An electron in a nanocrystal of cubic symmetry with 32 facets

In nm, the crystal is cut out by x + y + z ≤ 6 and 3x + y + z ≤ 12, with their images under every permutation and sign change of x, y and z. Bound the lowest eigenvalue λ of the continuum −∇² with hard walls, and the confinement energy 38.1λ/m meV for an effective mass of m = 0.13 electron masses.

Bounds are rounded outwards (lower ones down, upper ones up). Gaps, percentages and energies in meV come from the printed bounds.

facet | copies | corners | area | distance from (0, 0, 0) | copies×area/distance
x + y + z = 6 | 8 | (3, 3, 0), (0, 3, 3), (3, 0, 3) | 9√3/2 | 2√3 | 18
3x + y + z = 12 | 24 | (4, 0, 0), (3, 3, 0), (3, 0, 3) | 3√11/2 | 12√11/11 | 33

The volume is 72 + 144 = 216, and a ball of that volume has a lower level (Faber–Krahn), so λ ≥ 0.7123. A trial state that is constant on scaled copies of the surface gives λ ≤ π²Σ(area/distance)/(3×volume) ≈ π²×51.000/(3×216.00), at most 0.7768.

The section at height z or −z has the area S = 48 − 8z − 2z²/3 for 0 ≤ z ≤ 3 and 288 − 144z + 18z² for 3 ≤ z ≤ 4. By Faber–Krahn in the plane it costs at least V = (2.4048255…)²π/S, so the lowest level of −f″ + Vf is a lower bound. With each slab's least V, integrate −f″ + Vf = 0.649f downwards from f(4) = 0:

down to z | largest S | V ≥ | −f′/f
3.75 | 1.125 | 16.1 | 5.21
3.5 | 4.500 | 4.03 | 2.71
3.25 | 10.13 | 1.79 | 1.80
3 | 18.00 | 1.00 | 1.30
2.75 | 20.96 | 0.866 | 1.02
2.5 | 23.83 | 0.762 | 0.839
2.25 | 26.63 | 0.682 | 0.700
2 | 29.33 | 0.619 | 0.589
1.75 | 31.96 | 0.568 | 0.496
1.5 | 34.50 | 0.526 | 0.414
1.25 | 36.96 | 0.491 | 0.339
1 | 39.33 | 0.461 | 0.269
0.75 | 41.63 | 0.436 | 0.202
0.5 | 43.83 | 0.414 | 0.136
0.25 | 45.96 | 0.395 | 0.070
0 | 48.00 | 0.378 | 0.0014

With no node and f still growing at the middle, λ ≥ 0.649. Among states even under x → −x, y → −y and z → −z, Liu's Crouzeix–Raviart bound (9514 faces) puts the first two levels above 0.697 and 2.1. Given the second, Lehmann–Goerisch turns each Ritz upper bound into a lower one, here with polynomials on 48 tetrahedra:

degree | functions | lower | upper | gap/upper | time
2 | 71 | 0.720 | 0.736 | 2.2% | 10 ms
3 | 231 | 0.72538 | 0.72625 | 0.12% | 30 ms
4 | 538 | 0.72565 | 0.72588 | 0.032% | 70 ms
6 | 1785 | 0.725743 | 0.725784 | 0.0056% | 0.3 s

With 0.725743 ≤ λ ≤ 0.725784, the energy is 212.698 to 212.711 meV, of which Faber–Krahn proves 98% and the slices 89%. The lowest level that is odd under x → −x lies in [1.48223, 1.48281], by the same method, so it is 221.69 to 221.88 meV higher.